A particle in a polyiamond of 18 triangles

·· ▲A ·· ▲B ·· ··
▲C ▼D ▲E ▼F ▲G ▼H
▼I ▲J ▼K ▲L ▼M ▲N
·· ▼O ▲P ▼Q ·· ▼R

These equilateral triangles of side 1 are joined along their common edges. Bound the lowest eigenvalue λ₁ of the continuum −∇² with hard walls. How fast do the bounds converge?

Bounds are rounded outwards (lower ones down, upper ones up), and the tabulated levels μ are rounded down. Gaps and errors come from the printed numbers.

The area is 9√3/2, so Faber–Krahn gives λ₁ ≥ 2.331. Along the three lattice directions, chord lengths ℓ are at most (3, 3, 3) in E, F, G, J, K, L and M; (3, 3, 2) in C, D, I, O, P and Q; (3, 3, 1) in B, H and N. Each chord costs at least π²/ℓ², |∇ψ|² is 2/3 of the three squared derivatives' sum, and no triangle, listed or not, has a smaller Σ1/ℓ² than the first, so λ₁ ≥ (2π²/3)(1/9 + 1/9 + 1/9) ≥ 2.193.

Crouzeix–Raviart functions are linear on each triangle and match only at edge midpoints. Their lowest level μ obeys μu = 16u − 4s, where s sums u over the other edges of an edge's two triangles. By Collatz–Wielandt, the largest s/u for any positive u on the 20 inner edges bounds μ from below:

edge | u | s | s/u ≤
AD | 30 | 35 + 67 = 102 | 3.400
BF | 41 | 76 + 64 = 140 | 3.415
CD | 35 | 30 + 22 + 67 = 119 | 3.400
CI | 22 | 35 + 39 = 74 | 3.364
DE | 67 | 30 + 35 + 76 + 87 = 228 | 3.403
EF | 76 | 41 + 67 + 87 + 64 = 259 | 3.408
EK | 87 | 67 + 76 + 72 + 82 = 297 | 3.414
FG | 64 | 41 + 76 + 38 + 63 = 218 | 3.407
GH | 38 | 64 + 63 = 127 | 3.343
GM | 63 | 64 + 38 + 70 + 43 = 215 | 3.413
IJ | 39 | 22 + 72 + 38 = 132 | 3.385
JK | 72 | 87 + 39 + 38 + 82 = 246 | 3.417
JO | 38 | 39 + 72 + 17 = 128 | 3.369
KL | 82 | 87 + 72 + 70 + 51 = 280 | 3.415
LM | 70 | 63 + 82 + 51 + 43 = 239 | 3.415
LQ | 51 | 82 + 70 + 20 = 172 | 3.373
MN | 43 | 63 + 70 + 13 = 146 | 3.396
NR | 13 | 43 | 3.308
OP | 17 | 38 + 20 = 58 | 3.412
PQ | 20 | 51 + 17 = 68 | 3.400

So μ ≥ 16 − 4×41/12 = 7/3, from JK. Liu's bound 1/λ₁ ≤ 1/μ + (0.1893h)² allows for what such functions miss on triangles of side h. With h = 1 it gives λ₁ ≥ 2.153. From above, take a continuous piecewise linear ψ with these values on the lattice with h = 1/2, where dots lie on the wall:

         ·       ·
       ·   ·   ·   ·
     ·   4   ·   5   ·   ·   ·
   ·   8  12  13  10   4   ·
 ·   7  15  19  17  10   ·
   ·  10  18  19  12   5   ·
     ·  10  14  11   ·   1   ·
       ·   6   6   ·   ·   ·
         ·   ·   ·       ·

With Σψ² = 3002 and Σψψ′ = 7330 over neighbouring pairs, λ₁ ≤ 32(9006 − 7330)/(9006 + 7330) ≤ 3.284. On finer meshes, the same two methods give:

h | edges | μ | lower | upper | gap/upper | time
1/2 | 94 | 2.7365 | 2.6710 | 3.2759 | 18% | 10 ms
1/4 | 404 | 2.867905 | 2.8496 | 3.0616 | 6.9% | 20 ms
1/8 | 1672 | 2.918489 | 2.91372 | 2.99227 | 2.6% | 40 ms
1/16 | 6800 | 2.93851 | 2.93730 | 2.96780 | 1.0% | 0.4 s (also bounding λ₂ to λ₅)

Given λ₂ ≥ 6.8 from the last mesh, Lehmann–Goerisch with 1833 quartic functions narrows this to 2.95236 ≤ λ₁ ≤ 2.95249.

Against λ₁ ≈ 2.95243, halving h divides the lower bound's error by 2.74, 2.66 and 2.56 in turn, and the upper bound's by 2.96, 2.74 and 2.59. The widest corners are 300°, where ψ grows as r^(3/5), so the factor should tend to 2^(6/5) = 2.30 rather than 4.